A Peierls distortion of the Hubbard model on the tetramerized chain at n = 1/4

Spin-½ electrons move on an infinite one-dimensional lattice with sites A, B, C and D in each cell. Each cell's bonds, with the far end's cell offset in brackets, are of three types:
  α (in tetramers): A–B, C–D, with t = 1
  β (in tetramers): B–C, with t = 1
  γ (between tetramers): D–A(1), with t = 0.8
Each site has two bonds.

  H = −Σ_bonds t T_ij + Σ_sites U d_i,

with T_ij = Σ_σ (c†_iσ c_jσ + h.c.), n_i = n_i↑ + n_i↓ and d_i = n_i↑ n_i↓. Here U = 12. There are n = 1/4 electrons per site, or 1 per cell, and e is the ground-state energy per site. A static distortion multiplies t by 1 + u on A–B, and by 1 − u on C–D, at an elastic cost Ku² per site, with |u| ≤ 1. For which K does the minimum of Φ = e(u) + Ku² provably lie at u ≠ 0, and where?

Bounds on e, Φ and |u| are rounded outwards (lower ones down, upper ones up), and the limits on K down. Gaps come from the printed numbers.

Lower bounds come from Anderson's argument. In a symmetry-averaged state equivalent terms have equal means, so one cell of H − μ Σ n_i has the same mean as any cluster operator h with the same total coefficient for each type of term. That mean is at least the lowest level of h over all particle numbers, or the sum of these if several clusters share h. The equivalent sites are A ~ D and B ~ C. At u ≠ 0 only the symmetries that keep the distortion count, so some types split. The coefficients are optimized on the sites D0 A1 B1 C1 (I) and A0 B0 C0 D0 (II), and then on A0 B0 C0 D0 A1 B1 C1, there with T_ij and S_i·S_j allowed on further pairs (S_i the spin at i), in 1 s a point. Sites are named by position, so B1 is site B of cell 1. Upper bounds are from matrix-product states of bond dimension up to 56. The gap between the two is given relative to the energy 0.4354 that the undistorted trial state gains over uncorrelated sites, filled at random so as to minimize just the on-site terms. These have energy 0.

At u = 0, with sites numbered from 1 as listed, the coefficients on four sites, at μ = −1.45, round to
  h on I = −0.84 T_23 − 0.93 T_34 − 0.8 T_12 + 8 d_1 + 8 d_2 + 8 d_3 + 8 d_4 + 0.42 n_1 + 1.34 n_2 + 1.3 n_3 + 0.54 n_4.
  h on II = −1.16(T_12 + T_34)/2 − 0.07 T_23 + 8(d_1 + d_4)/2 + 8(d_2 + d_3)/2 + 1.14(n_1 + n_4)/2 + 1.06(n_2 + n_3)/2.
With 0, 1, 2, … electrons the lowest levels are about 0.00, −0.387, −0.355, 0.69, 2.75, 10.69, 19.08, 28.67, 39.20 on I; 0.00, −0.068, −0.066, 0.73, 1.57, 5.83, 10.13, 15.23, 20.40 on II. The proved minima give e ≥ [−0.3875 − 0.0677 − 1.45]/4 = −0.4763.

At u = 0.5, the coefficients on four sites, at μ = −1.16, round to
  h on I = −0.78 T_23 − 0.68 T_34 − 0.8 T_12 + 6 d_2 + 6 d_3 + 6 d_4 + 6 d_1 + 0.66 n_2 + 0.54 n_3 + 0.49 n_4 + 0.83 n_1.
  h on II = −0.72 T_12 − 0.32 T_23 − 0.5 T_34 + 6 d_1 + 6 d_2 + 6 d_3 + 6 d_4 + 0.5 n_1 + 0.62 n_2 + 0.67 n_3 + 0.33 n_4.
The levels are about 0.00, −0.613, −0.609, 0.20, 1.68, 7.46, 13.91, 21.16, 29.04 on I; 0.00, −0.262, −0.258, 0.50, 1.61, 7.61, 13.84, 20.84, 28.24 on II. The proved minima give e ≥ [−0.6129 − 0.2617 − 1.16]/4 ≥ −0.5087.

The table's other lower bounds, including all those on 7 sites, come from separate certificates that are not shown. Unless stated otherwise, what follows uses the better lower bound in each row.
u | lower bound, 4 sites | lower bound, 7 sites | upper bound | gap
0 | −0.4763 | −0.4458 | −0.4354 | 2.4%
0.1 | −0.4777 | −0.4478 | – | –
0.2 | −0.4818 | −0.4536 | −0.4462 | 1.7%
0.3 | −0.4885 | −0.4629 | −0.4577 | 1.2%
0.4 | −0.4975 | −0.4753 | −0.4719 | 0.78%
0.5 | −0.5087 | −0.4902 | −0.4882 | 0.46%
0.6 | −0.5217 | −0.5072 | −0.5060 | 0.28%
0.8 | −0.5523 | −0.5455 | −0.5452 | 0.069%
1 | −0.5877 | −0.5876 | – | –

The lattice distorts if some trial state has Φ below the lower bound at u = 0:
  u = 0.2: (−0.4458 + 0.4462)/0.2² proves it for K < 0.010
  u = 0.3: (−0.4458 + 0.4577)/0.3² proves it for K < 0.132
  u = 0.4: (−0.4458 + 0.4719)/0.4² proves it for K < 0.163
  u = 0.5: (−0.4458 + 0.4882)/0.5² proves it for K < 0.169
  u = 0.6: (−0.4458 + 0.5060)/0.6² proves it for K < 0.167
  u = 0.8: (−0.4458 + 0.5452)/0.8² proves it for K < 0.155
So u ≠ 0 for every K < 0.169. The bound from four sites would reach K < 0.107. If the trial energy at u = 0 were exact, the limit would be 0.270.

A symmetry reverses u, and e is concave in u since H is linear in it. So between grid points e lies above the chords of the lower bounds. At K = 0.14 the best trial state has Φ ≤ −0.5060 + 0.14 × 0.6² ≤ −0.4556.
range of u | slope of the chord | Φ is at least | verdict
0 to 0.1 | −0.02 | −0.4466 | excluded
0.1 to 0.2 | −0.058 | −0.4480 | excluded
0.2 to 0.3 | −0.093 | −0.4503 | excluded
0.3 to 0.4 | −0.124 | −0.4529 | excluded
0.4 to 0.5 | −0.149 | −0.4552 | excluded
0.5 to 0.6 | −0.17 | −0.4568 | possible
0.6 to 0.8 | −0.1915 | −0.4578 | possible
0.8 to 1 | −0.2105 | −0.4559 | possible
Solving for the crossings, and rounding outwards, leaves 0.51 ≤ |u| ≤ 0.82.

At K = 0.093, u = 0.8 gives Φ ≤ −0.4856, which leaves 0.79 ≤ |u| ≤ 1. At K = 0.3, u = 0 gives Φ ≤ −0.4354, which leaves |u| ≤ 0.31. At K = 0.8, u = 0 gives Φ ≤ −0.4354, which leaves |u| ≤ 0.14.